Finite-size gap criteria for a 4-state chain with a matrix-product ground state

On an infinite chain with the states |0⟩, |1⟩, |2⟩, |3⟩, Ω has amplitudes ⋯A(s₁)A(s₂)⋯, where
A(0) = [[2,−1], [−1,2]]
A(1) = [[2,2], [0,1]]
A(2) = [[2,−2], [1,0]]
A(3) = [[3,3], [0,2]]
In H = Σhᵢ, each h projects 2 adjacent sites on the kernel of their density matrix in Ω. Bound the bulk gap Δ.

All bounds are rounded outwards (lower ones down, upper ones up). The percentage width comes from the printed bounds, as does the percentage after “at least”, which is rounded down.

The entries of A(s₁)A(s₂) give the 2-site states that occur in Ω:
(1,1): 5|00⟩ + 4|01⟩ + 3|02⟩ + 6|03⟩ + 2|10⟩ + 4|11⟩ + 6|12⟩ + 6|13⟩ + 6|20⟩ + 4|21⟩ + 2|22⟩ + 6|23⟩ + 3|30⟩ + 6|31⟩ + 9|32⟩ + 9|33⟩
(1,2): −4|00⟩ + 3|01⟩ − 4|02⟩ + 4|03⟩ + 2|10⟩ + 6|11⟩ − 4|12⟩ + 10|13⟩ − 6|20⟩ + 2|21⟩ − 4|22⟩ + 2|23⟩ + 3|30⟩ + 9|31⟩ − 6|32⟩ + 15|33⟩
(2,1): −4|00⟩ − 2|01⟩ − 3|03⟩ − |10⟩ + |12⟩ + 2|20⟩ + 2|21⟩ + 2|22⟩ + 3|23⟩ − 2|30⟩ + 2|32⟩
(2,2): 5|00⟩ + 2|02⟩ + |03⟩ + 2|10⟩ + |11⟩ + 2|13⟩ − |20⟩ + 2|21⟩ − 2|22⟩ + 3|23⟩ + 4|30⟩ + 2|31⟩ + 4|33⟩
They span 4 of 16 dimensions. Products of length 1 span all 2×2 matrices and 2 sites have exactly 4 zero-energy states. So on any longer stretch those differ only by their end indices, and Ω is the infinite chain's only one. The range of h is the orthogonal complement, spanned by these vectors:
|01⟩ + |02⟩ − |03⟩ − |10⟩ − |11⟩ − |21⟩ + |33⟩
|01⟩ + |02⟩ + |11⟩ − |13⟩ − |20⟩ + |21⟩ − |30⟩
|01⟩ − |03⟩ − |10⟩ + |11⟩ + |30⟩ + |31⟩ − |33⟩
|01⟩ + |10⟩ + |11⟩ + |22⟩ + |23⟩ − |32⟩ − |33⟩
|01⟩ − |11⟩ − |13⟩ − |20⟩ + |21⟩ + |22⟩ + |31⟩
|02⟩ + |03⟩ + |13⟩ + |23⟩ − |30⟩ − |32⟩ − |33⟩
|10⟩ − |12⟩ − |13⟩ − |22⟩ − |30⟩ + |31⟩ + |32⟩
|00⟩ − |02⟩ + |13⟩ + |20⟩ + |21⟩ − |30⟩ − |31⟩ − |32⟩
|00⟩ − |01⟩ − |02⟩ − |03⟩ − |10⟩ + |11⟩ + |12⟩ − |23⟩ + |31⟩
|02⟩ + |10⟩ + |11⟩ − |12⟩ + |13⟩ − |20⟩ − |30⟩ + |32⟩ − |33⟩
|03⟩ − 2|20⟩ + |23⟩ − |30⟩ − |31⟩ + |32⟩
|01⟩ − |03⟩ + |12⟩ − |20⟩ − 2|22⟩ − |30⟩ + |32⟩

H² is H plus anticommutators, and only those of overlapping terms can be negative. Projectors obey {h₁,h₂} ≥ −c(h₁ + h₂), where c² is the largest eigenvalue x < 1 of h₁h₂. Its distinct blocks with such an x above 0:
On the 64 states connected to |000⟩ h₁ and h₂ have ranks 48 and 48; x = 0.566
So c ≤ 0.753: H² ≥ (1 − 2c)H has coefficient −0.506 and fails.

Finite-size criteria. Let εₘ be the least nonzero level of m consecutive terms. Here ε₄ ≥ 0.1374, so for weights wⱼ the translates of (Σwⱼhⱼ)² sum to at least ε₄(Σwⱼ)²H/4, by Cauchy–Schwarz. That sum counts the products of terms n apart with weight qₙ = Σwⱼwⱼ₊ₙ. Compared with q₁H², it lacks only products of commuting terms, which are ≥ 0, and h² = h bounds its excess.
Knabe's flat weights: w = (1, 1, 1, 1), q = (4, 3, 2, 1), so 3H² + H ≥ (4²/4)·0.1374H, which is empty unless ε₄ > 1/4.
Gosset and Mozgunov's j(m + 1 − j): w = (2, 3, 3, 2), q = (26, 21, 12, 4), so 21H² + 5H ≥ (10²/4)·0.1374H, which is empty unless ε₄ > 1/5.

The transfer map E(X) = ΣA(s)XA(s)ᵀ is [[21,7,7,18], [0,12,−1,6], [0,−1,12,6], [2,−2,−2,9]] on X₁₁,X₁₂,X₂₁,X₂₂. From (x − 13)(x³ − 41x² + 507x − 2355) = 0 its top eigenvalue is λ = 23.92, with left eigenvector L = [[1,0.3157], [0.3157,1.460]] and right R = [[1,0.05535], [0.05535,0.1192]]. The next in modulus is 13, so the correlation length is 1.64.

One site has density matrix [[0.155,0.128,0.0880,0.196], [0.128,0.184,0.146,0.281], [0.0880,0.146,0.231,0.220], [0.196,0.281,0.220,0.430]]. A single mode Σₓe^(ikx)(Oₓ − ⟨O⟩)Ω is orthogonal to Ω, so Δ is at most its energy f/S, where f and S are the Fourier sums over all x of ⟨O₀†HOₓ⟩ and of the connected Cₓ = ⟨O₀†Oₓ⟩. Cₓ and S come from unrounded values. The 9 best distinct bounds from the |s⟩⟨t|, with k the best multiple of π/2 or π/3 for each O:
O | ⟨O⟩ | C₀, C₁, C₂ | f | k | S | Δ ≤
|0⟩⟨0| | 0.155 | 0.131, 0.0286, 0.0102 | 0.121 − 0.0228 cos k | 0 | 0.211 | 0.466
|0⟩⟨1| | 0.128 | 0.167, −0.00211, −0.00225 | 0.2056 − 0.06517 cos k | 0 | 0.1525 | 0.921
|0⟩⟨2| | 0.0880 | 0.223, 0.0213, 0.0112 | 0.2086 − 0.09703 cos k | 0 | 0.3107 | 0.360
|0⟩⟨3| | 0.196 | 0.391, −0.00420, −0.00401 | 0.48576 − 0.14715 cos k | 0 | 0.36334 | 0.932
|2⟩⟨0| | 0.0880 | 0.148, 0.0213, 0.0112 | 0.181 − 0.0251 cos k | 0 | 0.235 | 0.664
|2⟩⟨1| | 0.146 | 0.162, 0.0231, 0.0138 | 0.172 − 0.0225 cos k | 0 | 0.264 | 0.567
|2⟩⟨2| | 0.231 | 0.178, −0.0338, −0.0137 | 0.1898 − 0.1431 cos k | 0 | 0.07584 | 0.616
|2⟩⟨3| | 0.220 | 0.381, 0.0566, 0.0332 | 0.4066 − 0.04684 cos k | 0 | 0.6291 | 0.572
|3⟩⟨2| | 0.220 | 0.183, 0.0566, 0.0332 | 0.192 − 0.0200 cos k | 0 | 0.431 | 0.400
Optimizing a plane wave of one tensor B that replaces the A's on 1, 2, 3, 4 sites (12, 48, 192, 768 parameters, 4 s) gives Δ ≤ 0.0866, 0.0817, 0.0807, 0.0805 at k = 0.

The lower bounds from each length follow, but no length makes a finite-size criterion positive. A semidefinite program also finds a γ for which H² − γH splits into positive m-term pieces and positive distant products, so Δ ≥ γ.
m | largest matrix | εₘ ≥ | unknowns in the program | γ | seconds
2 | 64 | 0.2476 | 78 | fails (≈ −0.10) | 0.05
3 | 256 | 0.1656 | 1830 | 0.0499 | 5
4 | 1024 | 0.1374 | – | not run | 2

So 0.0499 ≤ Δ ≤ 0.0805, a width of 38% of the upper bound. The level ε₄ exceeds Δ by at least 70%.

Multiplying A(3) by t and rebuilding h gives these brackets, from γ on 3 terms and B on 3 sites:
t | correlation length | Δ
1/3 | 1.49 | 0.131 to 0.153
1/2 | 1.53 | 0.111 to 0.137
1 | 1.64 | 0.0499 to 0.0807
2 | 1.80 | 0 to 0.0259
3 | 1.95 | 0 to 0.0104